Replacing the long-range repulsion in an acyclic C₁₂H₁₄ non-Kekulé diradical by a short-range lower bound

The molecule is C₁₂H₁₄, with the SMILES [CH2]C([CH2])=C(C(=C)C=C)C(=C)C=C. Its 12 carbons, numbered in that order, have one π orbital each, and the 11 bonds are 1–2–3, 4–5–6, 7–8, 9–10, 11–12, 2–4, 4–9, 5–7 and 9–11. The Hamiltonian is H = −t Σ hᵢⱼ + U Σ nᵢ↑nᵢ↓ + Σ Vᵢⱼ(nᵢ − 1)(nⱼ − 1), where hᵢⱼ = Σσ (c†ᵢσ cⱼσ + h.c.) hops along a bond. Here t = 2.4 eV and U = 11.26 eV. The geometry is idealized as flat, with bonds of 1.4 Å and 120° angles; 1–2–4–5, 2–4–5–6, 2–4–9–10, 4–5–7–8 and 4–9–11–12 are trans. The last sum has each pair of atoms once. At r Å apart, Vᵢⱼ is Ohno's form U/√(1 + (Ur/14.4)²) rounded to 0.01 eV, which at the shortest distances gives 7.59 eV at 1.40 Å, 5.25 eV at 2.425 Å and 4.68 eV at 2.80 Å.

E₀ is the lowest energy of this finite Pariser–Parr–Pople model with 12 π electrons. How much of the repulsion can a short-range model keep, while staying below it as an operator?

Bounds are rounded outwards (lower ones down, upper ones up), and the uniform repulsion W is rounded down. Errors come from the printed numbers.

Up to one-body terms the repulsion is ½Σᵢⱼ Vᵢⱼnᵢnⱼ, with Vᵢᵢ = U. Some of its rows are:
atom 1: 11.26, 7.59, 5.25, 5.25, 3.67, 2.87, 3.28, 2.51, 4.68, 3.28, 5.25, 3.67
atom 2: 7.59, 11.26, 7.59, 7.59, 5.25, 3.67, 4.68, 3.28, 5.25, 3.67, 4.68, 3.28
atom 4: 5.25, 7.59, 5.25, 11.26, 7.59, 5.25, 5.25, 3.67, 7.59, 5.25, 5.25, 3.67
atom 5: 3.67, 5.25, 4.68, 7.59, 11.26, 7.59, 7.59, 5.25, 5.25, 4.68, 3.67, 2.87
atom 6: 2.87, 3.67, 3.28, 5.25, 7.59, 11.26, 5.25, 4.68, 4.68, 5.25, 3.28, 2.77
atom 7: 3.28, 4.68, 5.25, 5.25, 7.59, 5.25, 11.26, 7.59, 3.67, 3.28, 2.87, 2.31

Put xᵢ = nᵢ − 1, so that Σxᵢ = 0; all eigenvalues below are on such neutral vectors. If V − W is positive semidefinite on them, dropping ½x·(V − W)x can only lower the energy. This is Onsager's argument, and it leaves the repulsion W and a one-body potential. The simpler model's ground state, tried in the full H, also gives an upper bound. A uniform on-site W can be as large as V's least eigenvalue, 1.694 eV, whose charge pattern is (0.09, −0.38, 0.09, 0.59, −0.43, 0.13, 0.19, −0.08, −0.43, 0.13, 0.19, −0.08). With W = 1.69 eV, the dropped term's mean in H's numerical ground state is spread over V's eigenvectors as follows.

eigenvalue v | ⟨x²⟩ along it | ½(v − 1.69)⟨x²⟩
1.694 | 0.6443 | 0.001
2.186 | 0.6476 | 0.161
2.380 | 0.5737 | 0.198
3.593 | 0.5387 | 0.513
3.803 | 0.4988 | 0.527
5.704 | 0.2631 | 0.528
6.026 | 0.3125 | 0.678
6.213 | 0.1668 | 0.377
9.788 | 0.1240 | 0.502
13.883 | 0.0668 | 0.407
17.824 | 0.0440 | 0.355

A small semidefinite program then chooses, for each of three ranges, a W that is positive semidefinite on neutral vectors and makes that mean nearly least, and V − W ⪰ 0 is checked exactly after rounding. The table has one entry of each symmetry class where some W isn't 0.

atom or pair | V | W on-site | W up to one bond | W up to two bonds
1 | 11.26 | 5.11 | 4.64 | 6.77
2 | 11.26 | 0.57 | 4.37 | 6.38
4 | 11.26 | 1.92 | 3.47 | 6.37
5 | 11.26 | 1.22 | 4.22 | 4.64
6 | 11.26 | 3.44 | 4.79 | 4.77
7 | 11.26 | 1.23 | 3.79 | 4.10
8 | 11.26 | 4.31 | 6.08 | 6.15
1–2 | 7.59 | 0 | 1.50 | 3.43
2–4 | 7.59 | 0 | 1.05 | 2.97
4–5 | 7.59 | 0 | 1.12 | 2.33
5–6 | 7.59 | 0 | 1.54 | 1.50
5–7 | 7.59 | 0 | 1.12 | 1.20
7–8 | 7.59 | 0 | 1.63 | 1.78
1–3 | 5.25 | 0 | 0 | 2.39
1–4 | 5.25 | 0 | 0 | 1.29
2–5 | 5.25 | 0 | 0 | 0.41
4–6 | 5.25 | 0 | 0 | 0.52
4–7 | 5.25 | 0 | 0 | 0.51
5–9 | 5.25 | 0 | 0 | 0.45
6–7 | 5.25 | 0 | 0 | 0.01

Each interacting model's energy is certified by Barta's inequality in Lieb's cone of spin-reflection-positive states, in about 12 s. The best determinant found, with Sᶻ = 1, gives −21.663 eV, which is 1.449 eV above the last row's upper bound. Errors are measured from that bound, as shares of this correlation energy.

W | largest eigenvalue of V − W | dropped term's mean in H's state | Σ⟨nᵢ↑nᵢ↓⟩ in the simpler model | E₀ ≥ | E₀ ≤ | lower bound's error
none (Hartree) | 17.82 | 7.525 | degenerate | −32.550 | – | 651%
uniform on-site | 16.13 | 4.247 | 2.42 | −28.161 | −22.100 | 348%
on-site | 15.35 | 2.754 | 2.18 | −26.303 | −22.564 | 220%
up to one bond | 11.05 | 1.370 | 2.07 | −24.606 | −22.968 | 103%
up to two bonds | 10.80 | 0.950 | 2.04 | −24.134 | −23.030 | 71%
all of V | 0.00 | 0.000 | 1.94 | −23.113 | −23.112 | –

Cutting V off in the fluctuations x, while keeping the one-body potential, isn't safe. Taking U alone or U and the bonds' Vᵢⱼ as W leaves least eigenvalues of −9.57 and −11.11 eV in V − W, and gives energies of about −13.311 and −25.325 eV, the first of which is above E₀.